A donor in a flat parabolic dot and a perpendicular magnetic field

The confinement has ω_x = 0.5 and ω_y = 2, and B = 3 lies along z. In effective atomic units and without spin, H = ½(p + A)² + 0.125x² + 2y² − 1/r, with A = (−2.4y, 0.6x). Enclose E, the lowest level with even parity under (x, y) → (−x, −y), in the 2D continuum.

Bounds, including intermediate ones, are rounded outwards (lower ones down, upper ones up). Gaps and percentages come from the printed numbers.

Expanded, H = H₀ − 1/r with H₀ = ½p² + 0.305x² + 4.88y² + 0.6x p_y − 2.4y p_x. Its normal modes have Ω⁴ − 13.25Ω² + 1 = 0, or Ω = 0.2755 and 3.630. So its spectrum in the sector starts at E₀ ≈ 1.953.

By the diamagnetic inequality, 0.45(p + A)² − 1/r ≥ −2/0.9. The rest of H is at least 0.422, so E ≥ −1.801. Giving 0.2p² to the attraction puts its level n = 1/2 at −2/0.4. Then H₀ − 0.2p² has Ω⁴ − 9.102Ω² + 0.000576 = 0, or Ω = 0.007955 and 3.017, so it's at least 1.512. Together, E ≥ −3.488. From above, the trial function e^(−λr) with n, m = 1/2, 0 has ⟨H⟩ = 0.5λ² − 2λ + 3.88875/λ², and λ = 2.5 gives E ≤ −1.252.

To prove E ≥ ε, show that H − ε has no negative eigenvalue. For a share t of the kinetic energy, write H − ε = [t(p² + λ²)/2 − 1/r] + W. The bracket is diagonal in the Sturmians, which are Coulomb functions with the common exponent λ and ⟨1/r⟩ = 1. Its entries are tλn − 1, with n = radial nodes + |m| + ½, so only the first few are negative. If W ≥ 0, then W ≥ WP(PWP)⁻¹PW for any projector P (Aronszajn), and with P on a few Sturmians that leaves a finite matrix. For one function φ, with w = ⟨s, Wφ⟩ on each Sturmian s, the determinant changes sign, so that one negative eigenvalue is lifted, if ⟨φ, Wφ⟩ + Σw²/(tλn − 1) < 0. Sturmians left out of a table have w = 0.

Take t = 0.38, λ = 4 and ε = −1.523. Then H₀ − 0.19p² has Ω⁴ − 9.309Ω² + 0.005300 = 0, or Ω = 0.02386 and 3.051, so it's at least 1.5374. That is at least ε + tλ²/2 = 1.517, so W ≥ 0. For the single Sturmian φ with n, m = 1/2, 0,
  Wφ = [1.24/r − 6.477 + 0.305x² + 4.88y² + 0.6x p_y − 2.4y p_x]φ.
The table has each operator's element between s and φ at λ = 1. By scaling, w is their sum with the weights −6.477/4 = −1.61925, 0.305/4³ ≈ 0.00476563, 4.88/4³ = 0.07625, 0.6/4 = 0.15 and −2.4/4 = −0.6, plus 1.24 for s = φ.
s (n, m) | overlap | x² | y² | x p_y | y p_x | w | tλn − 1 | w²/(tλn − 1)
1/2, 0 | 1/2 | 3/8 | 3/8 | 0 | 0 | 0.4608 | −0.24 | −0.8847
3/2, 0 | −1/2 | −9/8 | −9/8 | 0 | 0 | 0.7185 | 1.28 | 0.4033
5/2, 0 | 0 | 9/8 | 9/8 | 0 | 0 | 0.09114 | 2.8 | 0.0030
5/2, 2 | 0 | 5√6/16 | −5√6/16 | √6/8 | √6/8 | −0.1925 | 2.8 | 0.01323
5/2, −2 | 0 | 5√6/16 | −5√6/16 | −√6/8 | −√6/8 | 0.08306 | 2.8 | 0.0025
7/2, 0 | 0 | −3/8 | −3/8 | 0 | 0 | −0.03038 | 4.32 | 2.1e-4
7/2, 2 | 0 | −√30/16 | √30/16 | 0 | 0 | 0.02447 | 4.32 | 1.4e-4
7/2, −2 | 0 | −√30/16 | √30/16 | 0 | 0 | 0.02447 | 4.32 | 1.4e-4
The last column and ⟨φ, Wφ⟩ = 0.4608 add up to −0.0014 < 0. That lifts the bracket's only negative entry, so E ≥ −1.523.

A mixture φ = Σ c·s does better, at t = 0.37, λ = 4 and ε = −1.47. Then H₀ − 0.185p² has Ω⁴ − 9.413Ω² + 0.009448 = 0, or Ω = 0.031683 and 3.0679, so it's at least 1.5497. That covers ε + tλ²/2 = 1.49. With ⟨X⟩ for ⟨s, Xφ⟩ at λ = 4,
  w = ⟨s, Wφ⟩ = 2.52·n·c − 6.53⟨1⟩ + 0.305⟨x²⟩ + 4.88⟨y²⟩ + 0.6⟨x p_y⟩ − 2.4⟨y p_x⟩.
s (n, m) | c | ⟨1⟩ | ⟨x²⟩ | ⟨y²⟩ | ⟨x p_y⟩ | ⟨y p_x⟩ | w | tλn − 1 | w²/(tλn − 1)
1/2, 0 | 6 | 0.87500 | 0.052734 | 0.052734 | 0 | 0 | 2.1197 | −0.26 | −17.281
3/2, 0 | −1 | −1.1250 | −0.18164 | −0.18164 | 0 | 0 | 2.6244 | 1.22 | 5.6455
5/2, 0 | 0 | 0.250000 | 0.228516 | 0.228516 | 0 | 0 | −0.44764 | 2.7 | 0.0742
5/2, 2 | 0 | 0 | 0.13156 | −0.13156 | 0.61237 | 0.61237 | −1.7042 | 2.7 | 1.0757
5/2, −2 | 0 | 0 | 0.131564 | −0.131564 | −0.612372 | −0.612372 | 0.50036 | 2.7 | 0.0927
7/2, 0 | 0 | 0 | −0.123047 | −0.123047 | 0 | 0 | −0.63800 | 4.18 | 0.0974
7/2, 2 | 0 | 0 | −0.090931 | 0.090931 | −0.17116 | −0.17116 | 0.72410 | 4.18 | 0.12544
7/2, −2 | 0 | 0 | −0.090931 | 0.090931 | 0.17116 | 0.17116 | 0.10792 | 4.18 | 0.00279
9/2, 0 | 0 | 0 | 0.023438 | 0.023438 | 0 | 0 | 0.12153 | 5.66 | 0.00261
9/2, 2 | 0 | 0 | 0.018529 | −0.018529 | 0 | 0 | −0.084770 | 5.66 | 0.00127
9/2, −2 | 0 | 0 | 0.018529 | −0.018529 | 0 | 0 | −0.084770 | 5.66 | 0.00127
Here Σ cw = 10.09 and the last column sums to −10.16. Their total is negative, so E ≥ −1.47.

Now P takes all Sturmians with n ≤ N. The upper bound is Rayleigh–Ritz's in the same shells, with its own λ, and both are checked in interval arithmetic.
N | functions | λ | t | lower | upper | gap/binding | seconds, given λ
1/2 | 1 | 4 | 0.38 | −1.521 | −1.25 | 0.080 | 0.01
3/2 | 2 | 4 | 0.374 | −1.455 | −1.32 | 0.040 | 0.03
5/2 | 5 | 4 | 0.3725 | −1.4335 | −1.414 | 0.0058 | 0.04
9/2 | 13 | 4 | 0.372 | −1.42913 | −1.4273 | 5.4e-4 | 0.04
13/2 | 25 | 4 | 0.372 | −1.42870 | −1.428514 | 5.5e-5 | 0.04
19/2 | 50 | 4 | 0.3719 | −1.4285956 | −1.4285865 | 2.7e-6 | 0.06
27/2 | 98 | 6 | 0.17 | −1.428588471 | −1.428588399 | 2.1e-8 | 0.05
With E₀ ≈ 1.95256241898, the binding energy obeys 3.381150817 ≤ E₀ − E ≤ 3.381150890, and relative gaps use its lower end. The earlier lower bounds fall short of the best upper one by 11% (diamagnetic inequality), 61% (shared kinetic energy), 2.8% (one-function projection) and 1.2% (mixture). For a host like CdTe (mass 0.1, permittivity 10) the energy unit is 27.2 meV, so this level lies about 92.0 meV below E₀ at 70.5 T.

Perturbation theory from −2 adds 0.9722 at first order, and −1.044 (|m| = 0) and −0.5862 (|m| = 2) at second order. Its total, −2.66, is below the best lower bound by 36% of the binding energy.

Keeping only the lowest angular momenta, at N = 13/2 and the same λ, with t searched afresh:
max abs(m) | its weight in ψ at N = 27/2 (uncertified) | lower | upper
0 | 0.9896 | −1.442 | −1.333
2 | 0.0101 | −1.42914 | −1.4246
4 | 2.5e-4 | −1.42870 | −1.42832

The best Ritz function's moments (uncertified), with the first trial's in brackets, are ⟨1/r⟩ ≈ 4.70 (5.00), ⟨x²⟩ ≈ 0.122 (0.120), ⟨y²⟩ ≈ 0.0996 (0.120) and ⟨L_z⟩ ≈ 0.0163 (0).

Other levels, bounded the same way:
sector | level | lower | upper | level − E ≥ | ≤
odd m | 1 | 1.1054 | 1.1055 | 2.5339 | 2.5341

Varying a factor on the confining frequencies:
factor | E₀ | binding at least | at most
0.3 | 1.546 | 3.1882 | 3.1883
0.7 | 1.737 | 3.2795 | 3.2797
1 | 1.953 | 3.3811 | 3.3812
1.4 | 2.305 | 3.5407 | 3.5411